Weighted clusters for the spin-1/2 ring-exchange model on an eight-coordinated tetragonal net, J = (1, 1), K = 0.05

Spins 1/2 sit on an infinite eight-coordinated tetragonal net. Its 3D cell has two sites (A1, A2), and A2(1,1,0) is A2 shifted by (1,1,0) cells. Each cell's eight bonds form two symmetry classes:
class 1, J₁ = 1: A1–A2, A1–A2(1,1,0), A1–A2(1,0,−1), A1–A2(0,1,−1) (making separate nets)
class 2, J₂ = 1: A1–A1(1,0,0), A1–A1(0,1,0), A2–A2(1,0,0), A2–A2(0,1,0) (making sheets)
H = Σ J Sᵢ·Sⱼ + K Σ R counts each bond once, with K = 0.05 and ħ = 1. Each cell has a term R on the rings A1–A1(0,1,0)–A2(0,1,0)–A2(1,1,0), A1–A1(0,1,0)–A2(1,1,−1)–A2(0,1,−1), A1–A1(1,0,0)–A2(1,0,0)–A2(1,1,0) and A1–A1(1,0,0)–A2(1,1,−1)–A2(1,0,−1). It is the cyclic permutation of the four spins plus its inverse. Bound the ground-state energy per site, e.

Bounds are rounded outwards (lower ones down, upper ones up). Gaps and percentages come from the printed numbers.

Let c₁, c₂ be the means of ⟨S·S⟩ over each class and r that of ⟨R⟩ over the rings. Then e = 2c₁ + 2c₂ + 0.1 r. One bond has S·S = −3/4, 1/4 at total spin 0, 1, with levels −0.75, 0.25. R lies between −2 and 2. Term by term, e ≥ −4 × 0.75 − 2 × 0.1 = −3.2000.

Any state bounds e from above. These repeat a unit along the given cell vectors, perhaps with commuting or disjoint gates on top, so that interval arithmetic can evaluate them on the infinite lattice.
optimized unit | repeated by | e ≤
four unentangled spins | (1,1,0) (1,0,−1) (1,−1,0) | −1 + 10⁻⁶
one 12-site cluster | (2,−1,−1) (1,0,1) (0,2,0) | −1.0652
one 12-site cluster joined by three 4-site gates | (2,−1,−1) (1,0,1) (0,2,0) | −1.0993

For Anderson's cluster bound, spread one cell's total couplings, 4 for c₁, 4 for c₂ and 0.2 for r, over the matching terms in a cluster, to make an operator W. Averaged over its symmetry copies, ⟨W⟩ = 2e in the ground state, so e ≥ λ/2 for its lowest eigenvalue λ. The weights can be tuned, and other terms added with weights that cancel over equivalent places, since neither changes that average. These are six of 45 clusters tried with tuned weights, each the best trade-off of bound and simplicity in its size range, except IV, picked as a weaker contrast:
I, A1 with four of its eight neighbours and one further site: A1, A1(−1,0,0), A1(0,−1,0), A2(1,0,−1), A2(0,1,−1), A2(0,0,−1)
II, A1 with six of its eight neighbours and one further site: A1, A1(−1,0,0), A1(0,−1,0), A2(1,0,−1), A2(0,1,−1), A2(0,0,−1), A1(1,0,0), A1(0,1,0)
III, A1 with its eight neighbours and two further sites: A1, A1(−1,0,0), A1(0,−1,0), A2(1,0,−1), A2(0,1,−1), A2(0,0,−1), A1(1,0,0), A1(0,1,0), A2(1,1,−1), A2, A2(1,1,0)
IV, a class-1 bond with ten of its 14 neighbours: A1, A2, A1(−1,−1,0), A2(1,1,0), A1(−1,0,0), A1(0,−1,0), A2(1,0,0), A2(0,1,0), A1(1,0,0), A1(0,1,0), A2(−1,0,0), A2(0,−1,0)
V, A1 with its eight neighbours and four further sites: A1, A1(1,0,0), A1(−1,0,0), A1(0,1,0), A1(0,−1,0), A2, A2(1,1,0), A2(1,0,−1), A2(0,1,−1), A2(1,0,0), A2(0,1,0), A2(0,0,−1), A2(1,1,−1)
VI, A1 with its eight neighbours and six further sites: A1, A1(1,0,0), A1(−1,0,0), A1(0,1,0), A1(0,−1,0), A2(1,0,0), A2(0,1,0), A2(0,0,−1), A2(1,1,−1), A1(0,0,1), A1(0,0,−1), A2, A2(1,1,0), A2(1,0,−1), A2(0,1,−1)

The table has certified lower bounds on e, with the number of free weights in brackets. The gap is from a row's best bound to the best trial state's energy, relative to 1.1243, that state's depth below the infinite-temperature energy 0.025.
cluster | sites | bonds by class | equal weights | tuned weights | added pair terms | added four-site terms | gap | seconds
I | 6 | 4+4 | −1.4811 | none free | −1.4811 (1) | none free | 34% | <0.1
II | 8 | 4+6 | −1.3970 | −1.3688 (3) | −1.3585 (9) | −1.3527 (43) | 23% | 0.2
III | 11 | 8+8 | −1.3337 | −1.2486 (3) | −1.2476 (10) | −1.2455 (75) | 13% | 2
IV | 12 | 9+12 | −1.4171 | −1.3551 (6) | −1.3493 (13) | −1.3457 (143) | 22% | 12
V | 13 | 12+12 | −1.3520 | −1.2458 (2) | −1.2454 (6) | −1.2451 (30) | 13% | 6
VI | 15 | 16+12 | −1.3183 | −1.2444 (3) | −1.2300 (10) | not run | 12% | 10
On VI, tuned weights close 34% of the gap from −1.3183 and added pair terms 6.6%. The 11 sites of III beat the 12 of IV by 0.1002.

Number the sites of V from 1 to 13. Each row's terms share its weight evenly.
for | terms | equal weight | mean in a ground state of that W | tuned weight
c₁ | 1–6, 1–7, 1–8, 1–9 | 4/3 | −0.298 | 3.9
c₁ | 2–10, 2–13, 3–11, 3–12, 4–11, 4–13, 5–10, 5–12 | 8/3 | −0.355 | 0.1
c₂ | 1–2, 1–3, 1–4, 1–5 | 4/3 | −0.302 | 3.9
c₂ | 6–10, 6–11, 7–10, 7–11, 8–12, 8–13, 9–12, 9–13 | 8/3 | −0.364 | 0.1
r | 1–2–10–7, 1–2–13–8, 1–4–11–7, 1–4–13–9, 3–1–6–11, 3–1–9–12, 5–1–6–10, 5–1–8–12 | 0.2 | 0.077 | 0.2
Equal weights let c₂ be −0.364 on 6–10 but −0.302 on the equivalent 1–2. Tuning gives these two terms the weights 0.013 and 0.98, and both means become −0.312 in a mixture of the tuned W's lowest states. For total Sᶻ = 1/2, 3/2, 5/2, 7/2, 9/2, W's lowest levels are −2.4915, −2.4915, −2.4847, −2.4748, −2.4615, and no other sector goes below the least of them. With these rounded weights, interval Cholesky factorization proves W ≥ −2.4916, so e ≥ −1.2458.

The best lower bound is the table's entry for VI with added pair terms, whose certificate isn't printed. So −1.2300 ≤ e ≤ −1.0993, which is 0.0993 to 0.2300 below the unentangled state's −1. Diagonalizing 20 sites with periods (2,2,0) (2,−1,1) (1,−1,−1) gives an uncertified −0.9095, which the upper bound rules out for the infinite lattice.
uncertified mean | optimum of cluster VI | best trial state | difference × coefficient in e
c₁ | −0.3050 | −0.2674 | 0.0752
c₂ | −0.3110 | −0.2831 | 0.0558
r | 0.0208 | 0.0163 | −0.0005
The last column adds up to 0.1305, which differs from cluster VI's gap of 0.1307 owing to rounding.

Retuning cluster V, without added terms, at other values of K gives these bounds, beside its uncertified means:
K | e ≥ | c₁ | c₂ | r
−0.55 | −1.6824 | −0.20 | −0.18 | 0.84
−0.35 | −1.4344 | −0.28 | −0.28 | 0.45
−0.15 | −1.2975 | −0.31 | −0.31 | 0.24
0.25 | −1.2902 | −0.29 | −0.29 | −0.23
0.45 | −1.4537 | −0.21 | −0.19 | −0.72
0.85 | −2.2012 | −0.15 | −0.13 | −0.97
Used as a trial state at another K, the original ground state has energy e + (2r)(K − 0.05), which can't be below that row's bound. Since e ≤ −1.0993, K = 0.45 gives r ≥ (−1.4537 + 1.0993)/0.8 ≥ −0.443 and K = −0.35 gives r ≤ (−1.4344 + 1.0993)/(−0.8) ≤ 0.419.